Raising a 2-RDM bound without knowing the answer: the π electrons of the molecule B=CC(=C)F with its C3–F bond stretched to 1.55 Å

The molecule C₃H₄BF (SMILES B=CC(=C)F, with its heavy atoms numbered from the left), with its C3–F bond stretched from 1.36 to 1.55 Å. Bond lengths in Å: B–C2 1.39; C3–C4 1.33. We keep 6 electrons in 5 delocalized RHF/6-31G* orbitals, named by their main parts, and freeze the other 30. Filled in the mean field: 1 = p(F), 2 = p(B) + p(C2) + p(C3) + p(C4) − p(F), 3 = p(B) + p(C2) − p(C3) − p(C4). Empty: 4 = p(B) − p(C2) − p(C3) + p(C4), 5 = p(B) − p(C2) + p(C3) − p(C4).

H = Σ h_pq E_pq + ½ Σ (pq|rs)(E_pq E_rs − δ_qr E_ps), where E_pq = a_p†a_q + b_p†b_q, and a and b annihilate up and down electrons. Our bounds are for this finite model, defined by these rounded integrals, with h_pq = h_qp, (pq|rs) = (qp|rs) = (rs|pq) and all others zero. Repulsion integrals under 10 were replaced by their mean field. All energies are in millihartree.
h11 = −2370, h22 = −1859, h33 = −1587, h44 = −1377, h55 = −1397, h12 = 100, h13 = −33, h14 = 14, h15 = 18, h23 = 67, h24 = 164, h25 = −78, h34 = 55, h35 = 160, h45 = 157
(11|11) = 776, (11|22) = 304, (11|33) = 218, (11|44) = 221, (11|55) = 260, (22|22) = 350, (22|33) = 313, (22|44) = 307, (22|55) = 354, (33|33) = 321, (33|44) = 312, (33|55) = 328, (44|44) = 327, (44|55) = 331, (55|55) = 383
(12|12) = 64, (15|15) = 14, (23|23) = 100, (24|24) = 59, (25|25) = 63, (34|34) = 75, (35|35) = 67, (45|45) = 118
(11|12) = −158, (11|13) = 33, (11|14) = 25, (11|15) = −39, (11|23) = −40, (11|24) = −47, (11|25) = 54, (11|35) = −34, (11|45) = −48, (22|12) = 20, (22|14) = −14, (22|15) = 10, (22|23) = −18, (22|24) = −44, (22|34) = −28, (22|35) = −47, (22|45) = −39, (33|12) = 30, (33|23) = 14, (33|25) = −19, (33|34) = −15, (33|35) = −20, (44|12) = 29, (55|12) = 36, (55|14) = −20, (55|15) = 17, (55|24) = −47, (55|34) = −19, (55|35) = −53, (55|45) = −23
(12|13) = −17, (12|14) = −16, (12|15) = 21, (12|34) = −10, (13|23) = 22, (13|34) = 10, (13|45) = 23, (14|24) = 16, (14|35) = 15, (15|25) = 16, (15|45) = −11, (23|24) = −17, (23|25) = −21, (23|34) = 42, (23|35) = −29, (23|45) = 100, (24|25) = −17, (24|35) = 59, (25|34) = 42, (25|45) = −23, (34|45) = 52, (35|45) = −12

We want a good lower bound on the energy E of the lowest singlet, and will compare with a trial state only at the end. The variational 2-RDM (two-electron reduced density matrix) lower bound, or bootstrap, is a semidefinite program. Its unknowns are the one- and two-body moments (expectation values), and it minimizes ⟨H⟩ under conditions that the true state meets. The moments that it finds, the minimizer, need not be those of any state. They can be taken real, and averaged over spin rotations. We start with the sum rules ⟨N⟩ = 6, ⟨E_pq N⟩ = 6⟨E_pq⟩ and ⟨S²⟩ = 0, and with ⟨O†O⟩ ≥ 0 for every O that removes two electrons (the P condition), adds two (Q) or moves one (G). At each step we try further conditions, going on to larger ones, up to a limit, if none gains much. We shortlist them by their results, and from that list keep the cheapest that gains at least three quarters as much as the best.

For orbital 1, say, α1 = a1†a1, β1 = b1†b1, α1′ = 1 − α1, n1 = E11, m1 = 2 − n1, S1 is its spin, and s1 and d1 project on single and double occupation. Numbers are computed in floating point unless they are called proved. Proved bounds are rounded outwards. Unproved energies and gains can be off by 1 in their last digit, as we round them so that they add up. Working uses the printed numbers, an expectation value given without working uses the unrounded moments, and a 0 may be a small number rounded.

Step 1. P, Q and G give −7222.768. We show a few of the moments, rounded, in units of 10⁻⁴.
moment | meaning | minimizer
n4 | electrons in orbital 4 | 990
m3 | holes in orbital 3 | 968
n5 | electrons in orbital 5 | 577
m3n4 | holes in orbital 3 times electrons in orbital 4 | 1570
m2n5 | holes in orbital 2 times electrons in orbital 5 | 761
m2n4 | holes in orbital 2 times electrons in orbital 4 | 669
S4·S5 | spin correlation of orbital 4 and orbital 5 | −147
S2·S3 | spin correlation of orbital 2 and orbital 3 | −137
S3·S5 | spin correlation of orbital 3 and orbital 5 | −90
E43² | a pair from orbital 3 to orbital 4 | −3298
E42E53 | electrons from orbital 2 to orbital 4 and from orbital 3 to orbital 5 | −2461
E52² | a pair from orbital 2 to orbital 5 | −1824

Erdahl's T1 condition is ⟨O†O + OO†⟩ ≥ 0 for any sum O of products of three annihilators. The three-body terms cancel. T2 is like T1, but for products of a creator followed by two annihilators. The negative eigenvalues of the whole T1 matrix, over spin orbitals, add up to −582 in those units, with most weight on products of the orbitals 235 (17%), 245 (17%), 345 (15%) and 234 (12%). Those of T2 add up to −3279, led by 4†25 (6%), 3†25 (6%), 2†34 (5%) and 5†25 (5%).

To find the numbered tests, we scan thousands of simple inequalities at the minimizer, and pick a few that it breaks, favouring short ones with a large estimated gain.

(1) The spin of orbital 5 can couple to orbital 2 only while that holds one electron, and S2·S5 is −¾ in a singlet and ¼ in a triplet. So S2·S5 ≤ ¼ s2.
⟨¼ s2 − S2·S5⟩ = ¼(213) − 77 = −23.75, which is impossible.

(2) W = 3 S4·S5 − 5 S2·S5 vanishes unless orbital 5 has an unpaired electron. If only orbital 4 has one too, W ≥ −9/4, and if only 2 has, W ≥ −5/4. If both have, W is −½ in the quartet and −3 or 4 in the doublets. So W ≥ −3 s5.
⟨3 s5 + 3 S4·S5 − 5 S2·S5⟩ = 3(210) + 3(−147) − 5(77) = −196, which is impossible.

T2′ extends T2 by letting each of its two squares add its own single annihilators, on any of the same orbitals, to O. Braces limit O to some orbitals. Three sets in braces give the orbitals for each of O's three factors. Doublet or quartet limits O to that spin. We can ask that a few orbitals have a positive reduced density matrix, with only the electron numbers and spins that the other orbitals can complete. Its higher moments are new unknowns, shared with any other condition on those orbitals.
A condition's cost is its number of Lagrange multipliers: one for an equation or inequality, and r(r + 1)/2 for each spin block with r rows, which makes 1000 for P, Q and G. Its least eigenvalue is that of its matrix at the current minimizer, in the moments' units, with a row for each distinct product of operators. Its gain is the rise in the bound when we add it and solve again. A density matrix has a row for each allowed state. Higher moments are chosen to make the least eigenvalue as large as possible, even where kept conditions share them.
To search for good orbitals for a type of condition, we estimate the gains of many choices, solve with up to three of the most promising, and list the best. Other candidates may just take the orbitals of a numbered test. In all we solve with 15 conditions, and list 8.
condition | cost | least eigenvalue | gain
(1) alone | 1 | – | 0.192
(2) alone | 1 | – | 0.330
density matrix of {2,5} | 15 | −13 | 0.219
(1) for every choice of orbitals | 20 | – | 0.196
T1 on {2,4,5} | 37 | −29 | 0.349
T2 on {2,5} | 39 | −16 | 0.038
T2′ on {2,5}†{2}{5} | 39 | −24 | 0.076
quartet T2 on {3,4,5} | 45 | −27 | 0.793
We keep quartet T2 on {3,4,5}, and the bound rises to −7221.975.

Step 2. From here on we mostly pick moments that have changed a lot, or that a test below depends on.
moment | meaning | last minimizer | minimizer
d4 | orbital 4 doubly occupied | 380 | 367
d5 | orbital 5 doubly occupied | 184 | 151
S2·S3 | spin correlation of orbital 2 and orbital 3 | −137 | −169
S2·S5 | spin correlation of orbital 2 and orbital 5 | 77 | 50
E23E54 | electrons from orbital 3 to orbital 2 and from orbital 4 to orbital 5 | −357 | −400

The negative eigenvalues of T1 add up to −310, led by 245 (13%), 345 (13%), 235 (12%) and 234 (9%). Those of T2 add up to −1705, led by 2†34 (7%), 3†25 (7%), 4†25 (6%) and 5†34 (5%).

(3) This tests the amplitude for moving a pair from orbital 4 to orbital 5 with the T1 operators u = a3a4b4, v = a3a5b5 and w = a2b2a3, writing (u,v) for ⟨u†v + vu†⟩.
(u,u) = ⟨α3α4β4 + α3′α4′β4′⟩ = ⟨α3′ − α3′α4 − α3′β4 + α4β4⟩ = 483 − 368 − 401 + 367 = 81
(v,v) = ⟨α3α5β5 + α3′α5′β5′⟩ = ⟨α3′ − α3′α5 − α3′β5 + α5β5⟩ = 483 − 168 − 122 + 151 = 344
(w,w) = ⟨α2β2α3 + α2′β2′α3′⟩ = ⟨1 − α2′ − β2′ − α3′ + α2′β2′ + α2′α3′ + β2′α3′⟩ = 10000 − 277 − 277 − 483 + 148 + 46 + 158 = 9315
(u,v) = ⟨a5†b5†b4a4⟩ = 163
(u,w) = ⟨a4†b4†b2a2⟩ = −699
(v,w) = ⟨a5†b5†b2a2⟩ = −852
For O = 20u − 7v + w, (O,O) = 400(81) + 49(344) + 9315 − 280(163) + 40(−699) − 14(−852) = −3101, which is impossible.

We solve with 23 conditions, and list 11.
condition | cost | least eigenvalue | gain
(3) alone | 1 | – | 0.053
T1 on {1,2} | 3 | 9580 | 0.000
density matrix of {1,2} | 15 | 0.15 | 0.000
quartet T2 on {2,3}†{2,5}{3,5} | 21 | −5.8 | 0.055
T1 on {2,4,5} | 37 | −1.4 | 0.001
T2 on {1,2} | 39 | 7.9 | 0.000
T1 on {3}{2,4,5}{2,4,5} | 51 | −14 | 0.189
T2′ on {2,3}†{4}{2,3} | 115 | −7.8 | 0.059
density matrices of {2,3,4} and {2,3,5} | 182 | −2.2 | 0.334
T1 on {2,3,4,5} | 220 | −23 | 0.641
T2′ on {2,3}†{4}{2,3,4,5} | 274 | −13 | 0.106
The last addition has cut the gain of T1 on {2,4,5} from 0.349 to 0.001. We keep T1 on {2,3,4,5}, and the bound rises to −7221.334.

Step 3.
moment | meaning | last minimizer | minimizer
m2m3 | holes in orbital 2 times holes in orbital 3 | 408 | 344
S2·S3 | spin correlation of orbital 2 and orbital 3 | −169 | −193
S4·S5 | spin correlation of orbital 4 and orbital 5 | −169 | −198
E23E54 | electrons from orbital 3 to orbital 2 and from orbital 4 to orbital 5 | −400 | −450
E42E53 | electrons from orbital 2 to orbital 4 and from orbital 3 to orbital 5 | −2247 | −2364

The negative eigenvalues of T1 add up to −88, led by 235 (16%), 245 (13%), 145 (9%) and 345 (7%). Those of T2 add up to −514, led by 3†25 (6%), 4†25 (5%), 2†34 (5%) and 5†35 (5%).

(4) This tests the amplitude for moving an electron from p(F) to orbital 2 with the T1 operators u = a2a3b5, v = b2a3a5, w = a1a3b5 and x = b1a3a5.
(u,u) = ⟨α2α3β5 + α2′α3′β5′⟩ = ⟨β5 + α2′α3′ − α2′β5 − α3′β5⟩ = 275 + 22 − 166 − 110 = 21
(v,v) = ⟨β2α3α5 + β2′α3′α5′⟩ = ⟨α5 + β2′α3′ − β2′α5 − α3′α5⟩ = 275 + 150 − 166 − 163 = 96
(w,w) = ⟨α1α3β5 + α1′α3′β5′⟩ = ⟨β5 + α1′α3′ − α1′β5 − α3′β5⟩ = 275 + 5 − 12 − 110 = 158
(x,x) = ⟨β1α3α5 + β1′α3′α5′⟩ = ⟨α5 + β1′α3′ − β1′α5 − α3′α5⟩ = 275 + 7 − 12 − 163 = 107
(u,v) = ⟨−a2†b5†b2a5⟩ = 35
(u,w) = ⟨−a2†a1α3′ + a2†a1β5⟩ = −(−9) + (−41) = −32
(u,x) = ⟨−a2†b5†b1a5⟩ = 14
(v,w) = ⟨−a5†b2†b5a1⟩ = 14
(v,x) = ⟨−b2†b1α3′ + b2†b1α5⟩ = −(−26) + (−41) = −15
(w,x) = ⟨−a1†b5†b1a5⟩ = 1
For O = 5u − 2v + w − x, (O,O) = 25(21) + 4(96) + 158 + 107 − 20(35) + 10(−32) − 10(14) − 4(14) + 4(−15) − 2(1) = −104, which is impossible.

The stability condition is ⟨[O†, [H, O]]⟩ ≥ 0 for every combination O of the E_pq, which keeps N and S and so can't lower the energy.
We solve with 14 conditions, and list 7.
condition | cost | least eigenvalue | gain
(4) alone | 1 | – | 0.037
quartet T2 on {2,3,5}†{2,4,5}{3,4,5} | 171 | −3.2 | 0.120
T1 on {1,2,3,5} | 220 | −5.8 | 0.094
stability condition | 325 | – | 0.000
T2′ on {1,2,3,4}†{4,5}{4,5} | 361 | −4.6 | 0.056
T2 on {2,3,4} | 423 | −0.87 | 0.002
density matrix of {2,3,4,5} | 475 | −0.50 | 0.471
We keep the density matrix of {2,3,4,5}, and the bound rises to −7220.863.

Step 4.
moment | meaning | last minimizer | minimizer
m1 | holes in p(F) | 33 | 26
n4n5 | electrons in orbital 4 times electrons in orbital 5 | 378 | 352
S4·S5 | spin correlation of orbital 4 and orbital 5 | −198 | −206
E32² | a pair from orbital 2 to orbital 3 | 329 | 323
E32E54 | electrons from orbital 2 to orbital 3 and from orbital 4 to orbital 5 | −789 | −796

The negative eigenvalues of T1 add up to −16, led by 235 (13%), 245 (12%), 145 (11%) and 344 (9%). Those of T2 add up to −93, led by 2†34 (5%), 4†25 (5%), 3†25 (4%) and 5†45 (4%).

We solve with 19 conditions, and list 12.
condition | cost | least eigenvalue | gain
quartet T2 on {2,3,5}†{2,4,5}{3,4,5} | 171 | 0.15 | 0.000
stability condition | 325 | – | 0.000
density matrices of {1,2,3}, {1,2,4}, {1,2,5} and {1,3,4} | 364 | 0 | 0.000
T2 on {1,2,3} | 423 | 0.92 | 0.000
density matrix of {1,2,3,5} | 475 | −0.19 | 0.072
T2′ on {1,2,3} | 606 | 0.42 | 0.000
quartet T2 on {2,3,4,5}†{3,4,5}{1,2,4,5} | 666 | −1.2 | 0.059
quartet T2 on {1,2,3,4}†{1,3,4,5}{2,3,4,5} | 820 | −1.4 | 0.065
all of T1 | 875 | −2.3 | 0.077
T2′ on {1,2,3,4}†{1,3}{4,5} | 1039 | −0.35 | 0.003
T2 on {1,2,3,4,5}†{3,5}{2,3,4} | 1865 | −0.97 | 0.020
T2 on {1,2,3,4,5}†{3,4,5}{1,2,3,4,5} | 6600 | −2.9 | 0.091
We keep the density matrix of {1,2,3,5}, and the bound rises to −7220.791.

We stop here, as the conditions' gains have become small next to their total so far.

How much is still missing? The bound has risen by 1.977, while the sum of T2's negative eigenvalues, in units of 10⁻⁴, has gone from −3279 to −26. But that sum can't see what T2 itself misses, so a small one doesn't mean a small gap. To know, we need an upper bound.
A configuration lists the number of electrons in each orbital. The upper bound comes from a trial state, here the lowest singlet eigenvector, at −7220.754. Its main configurations, with their weights rounded down, are 22200 92.4%, 21111 2.8%, 22020 2.6%, 20202 0.54%, 20220 0.46%, 22002 0.45%. So the gap was 2.014 and is now 0.037, with 98% of it closed.

These four additions cost 1215. Leaving out each addition in turn would lose 0.000, 0.000, 0.287 and 0.072. So T1 on {2,3,4,5}, for one, could now be dropped. For comparison, P, Q and G would leave 0.070 with all of T1 at a cost of 875, or 0.001 with all of T2′ at a cost of 10455.

For the conditions that we kept, the Lagrange multipliers write H as a constant plus terms with nonnegative expectation values (a sum-of-squares certificate, too long to print). Rounding them and the trial state, checking in exact arithmetic and rounding the result outwards proves −7220.792 ≤ E ≤ −7220.754.
Evaluating the certificate in the trial state shows where the remaining gap is, rounded so as to add up: 0.004 in P, 0.012 in Q, 0.016 in G, 0.004 in the density matrix of {2,3,4,5} and 0.001 in the density matrix of {1,2,3,5}. The other conditions have under 0.001 each.